Lehmann's bounds on two ¹Σ⁺ levels of two electrons on charges 1, 1/2 and 1/2 (line, R = 4 bohr)

Two electrons move in the continuum around fixed point charges: X(1), X(2) and X(3) lie on a line in that order, with spacing R, where R = 4. In atomic units Ĥ = h₁ + h₂ + 1/r₁₂, with h = −∇²/2 − 1/r_X(1) − (1/2)/r_X(2) − (1/2)/r_X(3). Energies omit the Coulomb energy among the centres, (1/4)/4 + (1/2)/4 + (1/2)/8 = 0.25. The point group is C∞v, of whose rotations about the z axis only multiples of 45° are used to sort the states. In the sector ¹Σ⁺ (totally symmetric), the levels are E₀ ≤ E₁ ≤ …, with each multiplet counted once. Enclose the lowest few together.

Energy bounds are rounded outwards (lower ones and ρ down, upper ones up), and certified gaps are rounded up. The height above E₀ and its percentage come from the printed bounds.

The states of h below −0.101 are counted by the eigenvalues above 1 of its Birman–Schwinger kernel. Expanding that in 1518 Sturmians, with a bound on the rest, shows that eigenvalue number 28 is at most 0.99, so there are only 27: 9×σ + 5×π + 3×δ + φ. Gaussian orbitals |i⟩ approximate those, and 4×σ + 2×π more allow for correlation. Bounds on their residuals prove h ≥ Σ eᵢ|i⟩⟨i| − 0.101(1 − P), where P projects on all 35. These are the main ones used below, with their radius about the centre of charge, their mean inverse distance from each kind of centre (which shows where they sit) and their e:

orbital | √⟨r²⟩ | ⟨1/r_X(1)⟩ | ⟨1/r_X(2)⟩ | ⟨1/r_X(3)⟩ | e
1σ | 3.29 | 0.98 | 0.27 | 0.13 | −0.6933
2σ | 3.26 | 0.27 | 0.56 | 0.30 | −0.4609
3σ | 5.21 | 0.20 | 0.30 | 0.49 | −0.3256
4σ | 6.6 | 0.27 | 0.17 | 0.11 | −0.2474
5σ | 7.1 | 0.19 | 0.23 | 0.15 | −0.2050
6σ | 7.4 | 0.19 | 0.19 | 0.21 | −0.1596

Without repulsion a configuration has its bare energy, the sum of its e. A state with an electron outside P is only known to lie above −0.6933 − 0.101 = −0.7943, a ceiling on every bound from these orbitals. Bazley's projection restores part of the repulsion: by Cauchy–Schwarz, 1/r₁₂ is at least the operator that is (Q r₁₂ Q)⁻¹ on a set Q of configurations and 0 elsewhere, so that replacement lowers every level.

Alone in Q, a configuration is lifted by 1/⟨r₁₂⟩, which is less than its true ⟨1/r₁₂⟩, while the others stay at their bare energies. The lowest few are:

sector | configuration | bare | ⟨r₁₂⟩ | bare + 1/⟨r₁₂⟩ | ⟨1/r₁₂⟩
¹Σ⁺ | (1σ)² | −0.6933 − 0.6933 = −1.3866 | 2.267 | −0.95 | 0.608
¹Σ⁺ | 1σ 2σ | −0.6933 − 0.4609 = −1.1542 | 4.787 | −0.95 | 0.286
¹Σ⁺ | 1σ 3σ | −0.6933 − 0.3256 = −1.0189 | 6.922 | −0.87 | 0.207
¹Σ⁺ | 1σ 4σ | −0.6933 − 0.2474 = −0.9407 | 5.446 | −0.76 | 0.255
¹Σ⁺ | (2σ)² | −0.4609 − 0.4609 = −0.9218 | 3.774 | −0.66 | 0.361
¹Σ⁺ | 1σ 5σ | −0.6933 − 0.2050 = −0.8983 | 6.810 | −0.75 | 0.197
¹Σ⁺ | 1σ 6σ | −0.6933 − 0.1596 = −0.8529 | 8.099 | −0.73 | 0.188

That projection supplies a ρ ≤ Eₙ. Take the lowest n Ritz functions ψ of K correlated Gaussians, with upper bounds λ and residuals r = (Ĥ − λ)ψ. If their matrix of (Ĥ − x)(Ĥ − ρ) has k negative eigenvalues, then at least k levels lie between x and ρ, so Eₙ₋ₖ > x. That is Lehmann's bound. Even with half its kinetic energy, h is certified to stay above −1.33. So with T the electrons' kinetic energy and any s > 0, Ĥ + c ≥ (T + s)/2 for c = 2.66 + s/2. Dividing the product by Ĥ + c gives a weighted bound, in which (ρ + c)μ takes the place of ‖r‖² when x is near λ, for a certified μ ≥ 2⟨r|(T + s)⁻¹|r⟩. For comparison, "one by one" estimates the gap from applying that to single functions from the top down, each taking as its ρ the better of the result for the level above and Bazley's bound on it.

¹Σ⁺ has 13·14/2 (σ⊗σ) + 7·8/2 (π⊗π) + 3·4/2 (δ⊗δ) + 1·2/2 (φ⊗φ) = 126 configurations. With Q made from the lowest orbitals:

orbitals | size of Q | E₀ ≥ | E₁ ≥ | E₂ ≥
1 | 1 | −1.1542 | −1.0189 | −0.9456
2 | 3 | −1.0189 | −0.9883 | −0.9407
3 | 6 | −0.9890 | −0.9407 | −0.9150
5 | 7 | −0.9880 | −0.9407 | −0.9147
8 | 13 | −0.9868 | −0.9148 | −0.8983
12 | 25 | −0.9866 | −0.9142 | −0.8442
18 | 47 | −0.9859 | −0.9138 | −0.8119
27 | 67 | −0.9858 | −0.9134 | −0.8118
31 | 94 | −0.9844 | −0.9123 | −0.8105
35 | 126 | −0.9817 | −0.9072 | −0.8074

Take n = 2, ρ = −0.808, s = 1 and c = 3.16. In brackets is each Ritz value's gap to its weighted lower bound, with both rounded outwards:

K | λ₀ | λ₁ | seconds
8 | −0.963 (0.543) | −0.881 (0.316) | 0.2
16 | −0.9733 (0.1433) | −0.893 (0.165) | 0.5
32 | −0.9762 (0.0223) | −0.8973 (0.0464) | 1
64 | −0.9768 (0.0036) | −0.8981 (0.0068) | 2.8
128 | −0.97699 (0.00033) | −0.89821 (0.00076) | 7.5
256 | −0.977001 (0.000039) | −0.898222 (0.000087) | 24

At K = 256, the certified gaps compare with the estimates from the matrix's diagonal alone:

level | ‖r‖²/(ρ − λ) | unweighted gap | μ(ρ + c)/(ρ − λ) | weighted gap | one by one
E₀ | 0.00767/0.169001 ≈ 0.045 | 0.046 | 2.74×10⁻⁶·2.352/0.169001 ≈ 3.8×10⁻⁵ | 0.000039 | 7.9×10⁻⁵
E₁ | 0.00802/0.090222 ≈ 0.089 | 0.089 | 3.29×10⁻⁶·2.352/0.090222 ≈ 8.6×10⁻⁵ | 0.000087 | 8.6×10⁻⁵

level | leading configurations (uncertified) | best enclosure | height above E₀
E₀ | 1σ 2σ 62%, (1σ)² 25% | [−0.977040, −0.977001] | —
E₁ | 1σ 3σ 47%, (1σ)² 37% | [−0.898309, −0.898222] | [0.078692, 0.078818] (±0.080%)